The equation of state of the Hubbard model on the frustrated diamond chain

Spin-½ electrons move on an infinite one-dimensional lattice with sites A, B and C in each cell. Each cell's bonds, with the far end's cell offset in brackets, are of two types:
  α (sides): A–B, A–C, B–A(1), C–A(1), with t = 1
  β (short diagonals): B–C, with t = −0.5
Coordination numbers are 4 for A, and 3 for B and C.

  H = −Σ_bonds t T_ij + Σ_sites U d_i,

with T_ij = Σ_σ (c†_iσ c_jσ + h.c.), n_i = n_i↑ + n_i↓ and d_i = n_i↑ n_i↓. Here U = 2. Let e(n) be the ground-state energy per site at n electrons per site. What do bounds on it prove about the chemical potential, the charge gap at n = 1 and phase separation?

Bounds are rounded outwards (lower ones down, upper ones up), the lines' intercepts down and trial values Φ up. Percentages come from the printed numbers.

Lower bounds come from Anderson's argument. In a symmetry-averaged state equivalent terms have equal means, so one cell of H − μ Σ n_i has the same mean as any cluster operator h with the same total coefficient for each type of term. That mean is at least the lowest level of h over all particle numbers. The equivalent sites are B ~ C. The coefficients are optimized on the sites A0 B0 C0 A1, and then on A0 B0 C0 A1 B1 C1 A2 B2, there with T_ij and S_i·S_j allowed on further pairs (S_i the spin at i), in 20 s a point. Sites are named by position, so B1 is site B of cell 1. Upper bounds are from matrix-product states of bond dimension up to 56. The gap between the two is given relative to the energy that the upper bound gains over uncorrelated sites, filled at random so as to minimize just the on-site terms.

At n = 1, with sites numbered from 1 as listed, the coefficients on four sites, at μ = 1.01, round to
  h = −4(T_12 + T_13 + T_24 + T_34)/4 + 0.5 T_23 + 2(d_1 + d_4)/2 + 4(d_2 + d_3)/2 − 1.01(n_1 + n_4)/2 − 2.02(n_2 + n_3)/2.
With 0, 1, 2, … electrons the lowest levels are about 0.00, −2.51, −4.76, −5.83, −6.122, −6.119, −5.81, −3.11, −0.06. The proved minimum gives e ≥ [−6.1216 + 1.01 × 3]/3 ≥ −1.031.

The table's other lower bounds, including all those on 8 sites, come from separate certificates that are not shown. Unless stated otherwise, what follows uses the better lower bound in each row. Each certificate holds at every density, as a line of slope μ below e(n).
n | lower bound, 4 sites | lower bound, 8 sites | upper bound | uncorrelated sites | gap | the better bound's line
1/6 | −0.432 | −0.423 | −0.408 | 0 | 3.7% | −0.026 − 2.385n
1/3 | −0.817 | −0.753 | −0.718 | 0 | 4.9% | −0.259 − 1.482n
2/3 | −1.118 | −0.969 | −0.911 | 0 | 6.4% | −0.825 − 0.216n
1 | −1.031 | −0.912 | −0.857 | 0 | 6.4% | −1.819 + 0.907n
4/3 | −0.674 | −0.581 | −0.536 | 0.667 | 3.7% | −2.659 + 1.558n
5/3 | 0.344 | 0.409 | 0.445 | 1.333 | 4.1% | −6.266 + 4.005n
11/6 | 1.151 | 1.160 | 1.175 | 1.667 | 3.0% | −7.816 + 4.896n
Exactly, e(0) = 0 and e(2) = 2.

Since e is convex, its slopes on either side of n lie between those of any chords to a lower and a higher density. The best chords give:
  n = 1/6: μ ≥ (−0.423 − 0)/(1/6) ≥ −2.54 and μ ≤ (−0.718 + 0.423)/(1/6) ≤ −1.77
  n = 1/3: μ ≥ (−0.753 + 0.408)/(1/6) ≥ −2.07 and μ ≤ (−0.911 + 0.753)/(1/3) ≤ −0.47
  n = 2/3: μ ≥ (−0.969 + 0.718)/(1/3) ≥ −0.76 and μ ≤ (−0.857 + 0.969)/(1/3) ≤ 0.34
  n = 1: μ ≥ (−0.912 + 0.911)/(1/3) ≥ −0.01 and μ ≤ (−0.536 + 0.912)/(1/3) ≤ 1.13
  n = 4/3: μ ≥ (−0.581 + 0.857)/(1/3) ≥ 0.82 and μ ≤ (0.445 + 0.581)/(1/3) ≤ 3.08
  n = 5/3: μ ≥ (0.409 + 0.536)/(1/3) ≥ 2.83 and μ ≤ (1.175 − 0.409)/(1/6) ≤ 4.60
  n = 11/6: μ ≥ (1.160 − 0.445)/(1/6) ≥ 4.29 and μ ≤ (2 − 1.160)/(1/6) ≤ 5.04
The charge gap at n = 1, the jump of the slope, is at most 1.13 + 0.01 = 1.14. Chords cannot show that it is positive.

If two densities coexist, e is linear between them. That rules out these pairs, and any that enclose them:
  0 and 1/3: mixed with weights 1/2 and 1/2, they have energy at least −0.377, but e(1/6) ≤ −0.408;
  1/6 and 2/3: mixed with weights 2/3 and 1/3, they have energy at least −0.605, but e(1/3) ≤ −0.718;
  1/3 and 1: mixed with weights 1/2 and 1/2, they have energy at least −0.833, but e(2/3) ≤ −0.911;
  2/3 and 4/3: mixed with weights 1/2 and 1/2, they have energy at least −0.775, but e(1) ≤ −0.857;
  1 and 5/3: mixed with weights 1/2 and 1/2, they have energy at least −0.252, but e(4/3) ≤ −0.536;
  4/3 and 11/6: mixed with weights 1/3 and 2/3, they have energy at least 0.579, but e(5/3) ≤ 0.445;
  5/3 and 2: mixed with weights 1/2 and 1/2, they have energy at least 1.204, but e(11/6) ≤ 1.175.

At a given μ the density minimizes e − μn. A line a + sn and a trial value Φ of e − μn then require a + (s − μ)n ≤ Φ.
  At μ = −1 the state with n = 1/3 reaches −0.384, so n ≥ (−0.384 + 0.259)/(−1.482 + 1) ≥ 0.25 and n ≤ (−0.384 + 0.825)/(−0.216 + 1) ≤ 0.57.
  At μ = 0.5 the state with n = 1 reaches −1.357, so n ≥ (−1.357 + 0.825)/(−0.216 − 0.5) ≥ 0.74 and n ≤ (−1.357 + 1.819)/(0.907 − 0.5) ≤ 1.14.
  At μ = 2 the state with n = 4/3 reaches −3.202, so n ≥ (−3.202 + 1.819)/(0.907 − 2) ≥ 1.26 and n ≤ (−3.202 + 6.266)/(4.005 − 2) ≤ 1.53.
  At μ = 3.5 the state with n = 5/3 reaches −5.388, so n ≥ (−5.388 + 2.659)/(1.558 − 3.5) ≥ 1.40 and n ≤ (−5.388 + 6.266)/(4.005 − 3.5) ≤ 1.74.